Glauber dynamics of a lattice gas on the three-leg tube

Every site of the three-leg tube (each site has 2 leg bonds and 2 rung bonds) has a particle (●) or none (○). A configuration's weight has a factor 1/3 per leg bond with both ends occupied, 0 per rung bond with both ends occupied and 1/2 per particle. At rate 1 each site is redrawn given the rest. Bound the generator's least nonzero decay rate Δ, for all large periodic systems whose length is a multiple of 6 cells.

All bounds and ranges are rounded outwards (lower limits down, upper ones up). The percentage width comes from the printed bounds.

Dobrushin's bound. A one-site difference between two coupled copies heals at rate 1. It spreads to a neighbour no faster than its influence, the total variation by which it changes that neighbour's law. So Δ ≥ 1 − Σ influence. Throughout, outside neighbours are treated as independent, even if shared or adjacent, which only adds cases. A site's law, as one neighbour (the partner) changes, with one row for each value of its odds:
other neighbours | odds ●:○ without the partner | P(●) if the partner is ●, ○ | influence
leg bond:
leg ●, rung ●● | 0:1 | 0, 0 | 0
leg ●, rung ○○ | 1:6 | 1/19, 1/7 | 12/133
leg ○, rung ○○ | 1:2 | 1/7, 1/3 | 4/21
rung bond:
leg ●●, rung ● | 0:1 | 0, 0 | 0
leg ●●, rung ○ | 1:18 | 0, 1/19 | 1/19
leg ●○, rung ○ | 1:6 | 0, 1/7 | 1/7
leg ○○, rung ○ | 1:2 | 0, 1/3 | 1/3
Here 1 − (2·4/21 + 2·1/3) is −1/21, so it fails.

Pairs. Minus the generator is a sum H of projectors hₓ = 1 − (conditional average over site x), which commute unless adjacent, so H² ≥ H + Σ{h,h′} over bonds. Also {h,h′} ≥ −c(h + h′), with c the two sites' maximal correlation given the rest. The largest distinct values:
bond | their odds without each other | joint weights | c²
leg | 1:2, 1:2 | [[1,6], [6,12]] | 24²/(7·18·7·18) = 16/441
rung | 1:2, 1:2 | [[0,1], [1,2]] | 1²/(1·3·1·3) = 1/9
So the largest c on each bond equals the largest influence, and this gains nothing on Dobrushin.

The coefficient of h may depend on the other sites, which h leaves alone. An exact check shows {h,h′} + ah + a′h′ ≥ 0 with these a, listed by the site's odds without its partner, for partner ●, ○ (a dash where h vanishes):
leg bond: 1:6 → 0.397, 0.072; 1:2 → 0.541, 0.116
rung bond: 1:18 → –, 0.053; 1:6 → –, 0.143; 1:2 → –, 0.334
Over its bonds, a site's a add up to 2·0.397 + 2·0.053 = 0.9 amid leg ●●, rung ○○; 0.072 + 0.541 + 2·0.143 = 0.899 amid leg ●○, rung ○○; 2·0.116 + 2·0.334 = 0.9 amid leg ○○, rung ○○. The largest possible sum is 0.9, so Δ ≥ 0.1.

Clusters. A semidefinite program shares the products in H² among the bonds and the connected sets of k sites, so that each set's Σb{h,h′} + Σah is ≥ 0 for every boundary. Then Δ ≥ 1 − Σa, summed over the sets that contain a site.
k | shapes | boundary cases | Δ ≥ (each a constant) | Δ ≥ (each a depends on the neighbours) | unknowns in the latter | seconds
2 | 2 | 14 | fails (≈ −0.048) | 0.102 | 7 | 0.03
3 | 3 | 70 | 0.316 | 0.386 | 34 | 0.1
4 | 7 | 335 | 0.364 | 0.420 | 99 | 1
Without the positive products of non-neighbours, k = 4 gives 0.384.

Upper bound. Δ ≤ ⟨H²⟩/⟨H⟩ for any test function. Take Σεₓuₓ, with u = 1, 0 on ●, ○ and ε having phases in multiples of π/3 whose differences have mean cosine −1 on leg bonds and −1/2 on rung bonds (averaging over the pattern's symmetric images gives every such bond that mean). With dₓ = hₓuₓ, the ratio is 1 + 2Σ_bonds Re(ε*ε′)⟨dd′⟩/Σ_sites |ε|²⟨d²⟩. Each average lies between its extremes over all boundary conditions of a surrounding patch:
patch | ⟨d²⟩ | ⟨dd′⟩ leg | ⟨dd′⟩ rung | Δ ≤
8 sites (0.03 s) | 0.1 to 0.164 | 0.0095 to 0.0245 | 0.0266 to 0.048 | 0.722
10 sites (0.03 s) | 0.106 to 0.135 | 0.01 to 0.0185 | 0.0276 to 0.0383 | 0.648
14 sites (0.07 s) | 0.117 to 0.128 | 0.0106 to 0.0128 | 0.0291 to 0.0326 | 0.608
20 sites (2 s) | 0.122 to 0.125 | 0.0122 to 0.0126 | 0.0315 to 0.0322 | 0.553
Per cell, the last is 1 + (−6·0.0122 − 3·0.0315)/(3·0.125). So 0.420 ≤ Δ ≤ 0.553, a width of 24% of the upper bound.